Josephson array at offset charge 1/3 on the maple-leaf lattice: moment bootstrap

On the infinite maple-leaf lattice (the 3.3.3.3.6 tiling, whose bonds form disjoint hexagons, disjoint triangles and dimers), each site has a phase θ and an integer charge n = −i∂/∂θ. A site has 2 hexagon bonds, 2 triangle bonds and 1 dimer bond. With ν = n − 1/3 and θ_ij = θ_i − θ_j,
H = ½ Σ ν_i² − 0.2 Σ_hexagon cos θ_ij − 0.1 Σ_triangle cos θ_ij − 0.4 Σ_dimer cos θ_ij.
Bound the ground-state energy per site, e.

Bounds and proved ranges are rounded outwards (lower ends down, upper ends up). Gaps come from the rounded bounds.

A first lower bound is an uncertainty relation. Let C + iS = 0.2 Σ_hexagon exp i(θ − θ_j) + 0.1 Σ_triangle exp i(θ − θ_j) + 0.4 exp i(θ − θ_dimer) around a site, so that C² + S² ≤ 1. For A = ν − i(0.6)S, A†A ≥ 0 reads ν² ≥ 0.6C − 0.36S². A site's energy is at least ½ν² − ½C ≥ 0.18C² − 0.2C − 0.18, so e ≥ −53/225. Using instead ν² ≥ 1/9 and C ≤ 1 gives −4/9.

Trial states give the upper bounds −0.0667 from a mean-field product with ⟨n⟩ = 0.32 and |⟨exp iθ⟩| = 0.69; −0.0770 from a product of clusters of 4 sites.

The bootstrap works with the moments of a large periodic lattice's ground state, which stays a ground state when averaged over the space group, complex conjugation and the global phase. Let 1 be a neighbour of site 0 across a hexagon bond, 2 be a neighbour across a triangle bond and 3 be a neighbour across a dimer bond, with a prime for another such neighbour, and average over the choices. Products are Weyl-ordered. Then
e = ½⟨ν²⟩ − 0.2⟨cos(θ₀ − θ₁)⟩ − 0.1⟨cos(θ₀ − θ₂)⟩ − 0.2⟨cos(θ₀ − θ₃)⟩.
Minimizing this under constraints that the ground state obeys gives a lower bound. For any operators O, the matrix ⟨O†O′⟩ is positive (positivity), and ⟨[H, O]⟩ = 0 (stationarity). As no O can lower the energy, the matrix G(O, O′) = ½⟨O†[H, O′] + O′†[H, O]⟩ is positive too (stability). For example,
⟨[H, ν₀ exp i(θ₀ − θ₁)]⟩ = −0.1 − 0.1⟨cos(θ₁ − θ₁′)⟩ − 0.1⟨cos(θ₁ − θ₂)⟩ − 0.2⟨cos(θ₁ − θ₃)⟩ − ⟨ν₀ν₁ cos(θ₀ − θ₁)⟩ + ⟨ν₀² cos(θ₀ − θ₁)⟩ + 0.1⟨cos(2θ₀ − 2θ₁)⟩ + 0.1⟨cos(2θ₀ − θ₁ − θ₁′)⟩ + 0.1⟨cos(2θ₀ − θ₁ − θ₂)⟩ + 0.2⟨cos(2θ₀ − θ₁ − θ₃)⟩ = 0
⟨[H, ν₀ exp i(θ₀ − θ₂)]⟩ = −0.05 − 0.2⟨cos(θ₁ − θ₂)⟩ − 0.05⟨cos(θ₂ − θ₂′)⟩ − 0.2⟨cos(θ₂ − θ₃)⟩ − ⟨ν₀ν₂ cos(θ₀ − θ₂)⟩ + ⟨ν₀² cos(θ₀ − θ₂)⟩ + 0.05⟨cos(2θ₀ − 2θ₂)⟩ + 0.2⟨cos(2θ₀ − θ₁ − θ₂)⟩ + 0.05⟨cos(2θ₀ − θ₂ − θ₂′)⟩ + 0.2⟨cos(2θ₀ − θ₂ − θ₃)⟩ = 0
G(exp(iθ), exp(iθ)) = 1/2 + ⟨ν⟩
G(exp(−iθ), exp(−iθ)) = 1/2 − ⟨ν⟩
G(exp i(θ₀ − θ₁), exp i(θ₀ − θ₁)) = 1

The first rung is positivity for the operators 1, ν₀, and ν_j and exp ±iθ_0j for the 5 neighbours j of site 0. Later rungs add stationarity and stability, which grow with the moments in use, and these groups of operators (not counting any that the first rung has):
phases (30 operators): exp iθ within three steps
far (41 operators): ν and exp iθ_ij on bonds with an end within one step
two-step (38 operators): exp iθ_ik for two-step paths ijk that contain site 0
doubles (10 operators): exp 2iθ_ij on bonds at site 0
kicks (64 operators): exp iθ_i times 1, ν_i, ν_j or exp iθ_ij, and adjoints, on the same bonds
currents (20 operators): ν_i exp ±iθ_ij there
integers: ⟨O†N(N − 1)O′⟩ is positive for phase factors O, as N = n₀ or n₀ + n_j is a whole number
Each dual certificate is checked in interval arithmetic. Its residual is controlled by a priori bounds from ⟨ν²⟩ ≤ 1.2, which holds because e is at most the energy of n = 0.

Each row keeps the earlier constraints. Where there was a choice, the first column shows the gap that each candidate would leave, and the best was taken. Gaps to −0.0770 are relative to the best trial state's gain over the state n = 0, which is 1/18 + 0.0770 ≈ 0.1326.
gap if added | added | moments | largest matrix | e ≥ | gap | seconds (other candidates excluded)
– | first rung | 52 | 17 | −0.1769 | 75% | 0.02
phases 75%, far 69%, two-step 63%, doubles 53%, kicks 42%, currents 43%, integers 75%, stationarity 75%, stability 75% | kicks | 249 | 32 | −0.1330 | 42% | 0.06
phases 42%, far 40%, two-step 41%, doubles 42%, currents 42%, integers 37%, stationarity 41%, stability 42% | integers | 425 | 32 | −0.1262 | 37% | 0.1
phases 37%, far 35%, two-step 36%, doubles 37%, currents 33%, stationarity 36%, stability 37% | currents | 443 | 37 | −0.1207 | 33% | 0.1
phases 33%, far 27%, two-step 26%, doubles 31%, stationarity 31%, stability 33% | two-step | 1816 | 75 | −0.1113 | 26% | 3
phases 26%, far 24%, doubles 25%, stationarity 25%, stability 26% | far | 2357 | 108 | −0.1089 | 24% | 7
phases 24%, doubles 23%, stationarity 23%, stability 24% | doubles | 2635 | 118 | −0.1070 | 23% | 6
phases 23%, stationarity 22%, stability 23% | stationarity | 2635 | 118 | −0.1059 | 22% | 8
phases 22%, stability 22% | phases | 2853 | 118 | −0.1059 | 22% | 10
– | stability | 3580 | 118 | −0.1059 | 22% | 21
The last rung has 328 stationarity equations. Its gap is 31% without currents, 30% without integers, 24% without far, 24% without two-step, 23% without doubles, 23% without stationarity and still 22% without any one of kicks, stability or phases.

Some optimal moments of the first and last rungs follow. They are uncertified, and quantities at an optimum use their unrounded values. Extremizing a moment on the last rung, with the energy held below the best trial state's, proves a range for it. A dash marks a first-rung moment that isn't in e, or a range that wasn't calculated.
moment | first rung | last rung | proved range
⟨ν⟩ | – | −0.04 | −0.21 to 0.19
⟨ν²⟩ | 0.20 | 0.32 | 0.24 to 0.45
⟨cos(θ₀ − θ₁)⟩ | 0.55 | 0.52 | 0.33 to 0.60
⟨cos(θ₀ − θ₂)⟩ | 0.536 | 0.507 | –
⟨cos(θ₀ − θ₃)⟩ | 0.577 | 0.566 | –
⟨ν₀ν₁⟩ | – | −0.047 | –
⟨cos(2θ₀ − 2θ₁)⟩ | – | 0.065 | –
The mean charge ⟨n⟩ = ⟨ν⟩ + 1/3 is strictly between 0 and 1, which excludes a Mott insulator of integer filling. In all, −0.1059 ≤ e ≤ −0.0770. Fitted to the last rung's moments, the operator A ≈ ν₀ + 0.035 − 0.25i Σ_hexagon sin θ_0j − 0.18i Σ_triangle sin θ_0j − 0.38i Σ_dimer sin θ_0j + 0.068i Σ_hexagon sin 2θ_0j + 0.053i Σ_triangle sin 2θ_0j + 0.078i Σ_dimer sin 2θ_0j has ⟨A†A⟩ = 0.015 before rounding, against 0.32 for its first term alone, so its square is a nearly tight constraint.

With kicks, integers, currents, two-step and far added, at other Josephson couplings:
factor | e ≥ | trial state's e | ⟨ν⟩
1/4 | 0.0501 | 0.0516 | −0.336 to −0.240
1/2 | 0.012 | 0.030 | −0.33 to 0.12
2 | −0.414 | −0.354 | −0.36 to 0.35
4 | −1.133 | −1.081 | −0.33 to 0.33